29 + 2 unequal charges on the sphere S³ with the Coulomb repulsion 1/r

31 classical particles lie on the unit sphere in ℝ⁴: 29 of kind A with charge q = 1 and 2 of kind B with charge q = 2. A pair at chord distance r has the energy qq′ times 1/r. Enclose the lowest total energy E₀.

Bounds are rounded outwards (lower ones down, upper ones up). Unless stated otherwise, gaps come from the printed bounds.

With t = x·y = 1 − r²/2, two unit charges have f(t) = 1/(2 − 2t)^(1/2). The zonal polynomials of S³ are P₁ = t, P₂ = (4t² − 1)/3, P₃ = 2t³ − t, P₄ = (16t⁴ − 12t² + 1)/5, … By the addition theorem, Σ_ij z_i z_j P_k(t_ij) ≥ 0 for any weights z.

First take z = q. Then any h = Σ c_k P_k ≤ f with c₁, c₂, … ≥ 0 gives E₀ ≥ [1089c₀ − 37h(1)]/2, as Σq = 33 and Σq² = 37. That is the Delsarte–Yudin problem for M = 1089/37 ≈ 29.432 equal particles. If their low multipoles vanished, a particle's partners would have Σ t^j = M⟨t^j⟩ − 1, with the uniform average ⟨t^j⟩, that is −1, 6.3581, −1, 2.6791, −1, 1.2994, … The best h of degree m touches f at the nodes t of their Gauss or Radau rule, with weights w, and proves 18.5 Σ w f. The table uses the unrounded t and w.
m | t (w) | f(t) | lower bound
1 | −0.035 (28.43) | 0.6950 | 365.5
2 | −1 (5.48), 0.195 (22.95) | 0.5000, 0.7883 | 385.3
3 | −0.534 (13.43), 0.411 (15.01) | 0.5710, 0.9213 | 397.57
4 | −1 (1.8), −0.341 (14.7), 0.488 (11.93) | 0.5000, 0.6105, 0.9883 | 400.81
5 | −0.763 (5.52), −0.159 (13.01), 0.533 (9.9) | 0.5326, 0.6568, 1.035 | 402.090

A single h touches f at the same t for all pairs, whatever their charges. Instead give pairs of the kinds a and b their own h_ab = c_ab + Σ G_k[a, b] P_k ≤ f. If the matrices G_k are positive semidefinite, each multipole term T_k = ½ Σ_ij q_i q_j G_k[a_i, a_j] P_k(t_ij) is nonnegative, and E is a constant plus Σ_pairs qq′(f − h_ab) + Σ T_k. A certificate of degree 4, checked in interval arithmetic, is
h_AA = 0.80079 + 0.5177 P₁ + 0.3375 P₂ + 0.1865 P₃ + 0.0659 P₄
h_AB = 0.79579 + 0.4939 P₁ + 0.3014 P₂ + 0.1468 P₃ + 0.0435 P₄
h_BB = 0.78879 + 0.4712 P₁ + 0.2692 P₂ + 0.1156 P₃ + 0.0288 P₄
The G_k pass an exact positivity test, with determinants 3.0×10⁻⁶, 1.3×10⁻⁵, 9.2×10⁻⁶, 5.7×10⁻⁶. The constant is qq′c_ab for each pair, less ½q² Σ_k G_k[a, a] for each particle:
E₀ ≥ 406 × 0.80079 + 116 × 0.79579 + 4 × 0.78879 − 14.5 × 1.1076 − 4 × 0.8848 = 400.98814.

Semidefinite programs give the best certificates. The middle columns are the dual optimum's nearest shell with at least 0.05 partners, as t (partners), and are uncertified.
degree | A around A | A around B | B around B | lower bound | seconds
1 | −0.028 (28) | −0.06 (29) | −0.093 (1) | 365.5 | 0.08
2 | 0.207 (22.6) | 0.157 (23.24) | 0.103 (1) | 385.4 | 0.1
4 | 0.511 (11.41) | 0.402 (14.24) | −1 (1) | 401.03 | 0.2
5 | 0.565 (9.15) | 0.419 (13.46) | −0.942 (1) | 402.433 | 0.3
7 | 0.565 (9.13) | 0.454 (11.08) | 0.319 (0.67) | 402.546 | 0.4
12 | 0.569 (8.82) | 0.452 (12.02) | −0.451 (1) | 402.586 | 0.6
20 | 0.569 (8.83) | 0.452 (12.01) | −0.451 (1) | 402.586 | 1.0

The best of 800 numerical descents has its nearest pairs in these ranges (up to four in a row).
pairs | t (partners) | energy of all such pairs
A around A | 0.68 to 0.45 (8.14), 0.38 to 0.29 (1.24), 0.13 to −0.32 (12), −0.4 to −0.44 (1.24) | 313.189
A around B | 0.47 to 0.43 (12), −0.1 (3), −0.17 (1), −0.27 to −0.33 (9) | 87.248
B around B | −0.4 (1) | 2.394
So 402.586 ≤ E₀ ≤ 402.831. Relative to the correlation energy (the 43.65 saved over random positions), the gap is 1.7% with a single h of degree 5, and with matrices 86% at degree 1, 40% at 2, 4.1% at 4, 0.91% at 5, 0.65% at 7, 0.56% at 12 and 0.56% at 20.

From unrounded values, the last gap comes from f − h on AA pairs (40%), T₆ (26%), T₁₀ (10%), T₄ (6%) and other terms, each no larger (18% in all). In the degree-20 certificate, the top eigenvectors of G₁, G₂, …, times the charges, weight a B 1.87, 1.69, 1.44, 1.05, 0.56, −0.85 times as much as an A, against the charge ratio 2.